Rydberg blockade on a king's graph with vacancies (12 atoms), at detuning Δ = 0

12 atoms sit on a square grid of spacing 1 (dots are empty):
  1  .  2  3  4
  5  6  7  8  9
 10  . 11 12  .
A radius of 1.6 blockades 25 pairs. No such pair may be doubly excited. In units of half the Rabi frequency, H = −Σ σˣᵢ − Δk on the allowed configurations, where k counts excited atoms and Δ = 0. Bound the lowest energy E₀.

Bounds, including those on Hψ/ψ, ⟨k⟩ and the cliques' levels, are rounded outwards (lower ones down, upper ones up). Widths come from the printed bounds.

Keeping the blockade only inside the cliques {1,5,6}, {2}, {3,4,8,9}, {7,11,12}, {10} enlarges the space, which can only lower the energy. Each clique is then a superatom whose drive grows as √size, with lowest level −√4 = −2, −√3 > −1.733 and −√1 = −1, so E₀ ≥ −2 − 2×1.733 − 2×1 = −7.466.

Off-diagonal elements are ≤ 0, so E₀ ≥ min Hψ/ψ for any ψ > 0 (Barta). The N(k) configurations with k excitations leave at most F(k) atoms free to be excited. Take ψ = 0.62ᵏ. Then Hψ/ψ (last column) is lowest for an excited set that leaves the most free:
k | N | such a set | its free atoms | F | −k/0.62 − 0.62F ≥
0 | 1 | {} | {1…12} | 12 | −7.44
1 | 12 | {1} | {2,3,4,7…12} | 9 | −7.2
2 | 41 | {1,10} | {2,3,4,7,8,9,11,12} | 8 | −8.19
3 | 46 | {1,2,10} | {4,9,11,12} | 4 | −7.32
4 | 20 | {1,2,4,10} | {11,12} | 2 | −7.7
5 | 3 | {1,2,4,10,11} | {} | 0 | −8.07
So this ψ gives E₀ ≥ −8.19. From above, ψ = 0.55ᵏ weights the rows by N×0.3025ᵏ ≈ 1, 3.63, 3.75, 1.27, 0.167, 0.00760. The unrounded weights give ⟨k⟩ ≥ 1.593, so E₀ ≤ −(2/0.55)⟨k⟩ ≤ −5.79.

Now let ψ be any function of k. Barta gives E₀ ≥ −7.65 if every ratio r(k) = ψ(k+1)/ψ(k) has F(k)r(k) ≤ 7.65 − k/r(k−1). Rounding each down:
  r(0) = 7.65/12 → 0.6375
  r(1) = (7.65 − 1/0.6375)/9 → 0.6757
  r(2) = (7.65 − 2/0.6757)/8 → 0.5862
  r(3) = (7.65 − 3/0.5862)/4 → 0.633
  r(4) = (7.65 − 4/0.633)/2 → 0.6654
and finally 7.65 − 5/0.6654 ≈ 0.14 ≥ 0. This is a tridiagonal eigenproblem with squared off-diagonals (k+1)F(k) = 12, 18, 24, 16, 10. Rayleigh's upper bound replaces F(k) by its mean (k+1)N(k+1)/N(k), giving 12, 2²×41/12 ≈ 13.7, 3²×46/41 ≈ 10.1, 4²×20/46 ≈ 6.96, 5²×3/20 ≈ 3.75.

Or each excited atom brings its own factor:
atoms | neighbours | factor | true occupation ≈
1, 10 | 1: {5,6} | 0.82 | 0.38
4 | 4: {3,8,9} | 0.64 | 0.25
5 | 5: {1,6,10} | 0.41 | 0.07
2 | 2: {3,6,7,8} | 0.83 | 0.31
9 | 9: {3,4,8,12} | 0.64 | 0.13
11 | 11: {6,7,8,12} | 0.64 | 0.24
12 | 12: {7,8,9,11} | 0.64 | 0.14
3 | 3: {2,4,7,8,9} | 0.36 | 0.05
6 | 6: {1,2,5,7,10,11} | 0.41 | 0.01
7 | 7: {2,3,6,8,11,12} | 0.36 | 0.05
8 | 8: {2,3,4,7,9,11,12} | 0.23 | 0.01
Of the 123 configurations, none is worse than the first of these three:
  {8} excited, {1,5,6,10} free: −1/0.23 − 2×0.82 − 2×0.41 ≥ −6.808
  {3,12} excited, {1,5,6,10} free: −1/0.36 − 1/0.64 − 2×0.82 − 2×0.41 ≥ −6.801
  none excited, all free: −2×0.82 − 0.83 − 2×0.36 − 4×0.64 − 2×0.41 − 0.23 ≥ −6.800
So E₀ ≥ −6.808, against −8.19 with one factor.

Barta's and Rayleigh's bounds, each optimized separately, with parameters counted after symmetry and widths relative to the 6.1472 that driving provably gains:
  ψ(k), from the two tridiagonal eigenvalues (5 parameters): [−7.6468, −5.8446], 29%
  a factor per excited atom (11 parameters): [−6.7863, −6.1297], 11%
  × a function of k (15 parameters): [−6.6269, −6.1368], 8.0%
  × a factor per free atom (24 parameters): [−6.1974, −6.1466], 0.83%
  × pair factors at distance 2 in the blockade graph (39 parameters): [−6.1607, −6.1471], 0.22%
  eigenvector (all 123 configurations): [−6.1473, −6.1472]

Elsewhere ψ(k) gives [−2.62, −2.40] at Δ = −4, [−13.85, −11.78] at Δ = 2 and [−100.50, −100.18] at Δ = 20. For large Δ the ends approach −5Δ − 10/Δ and −5Δ − 3.75/Δ.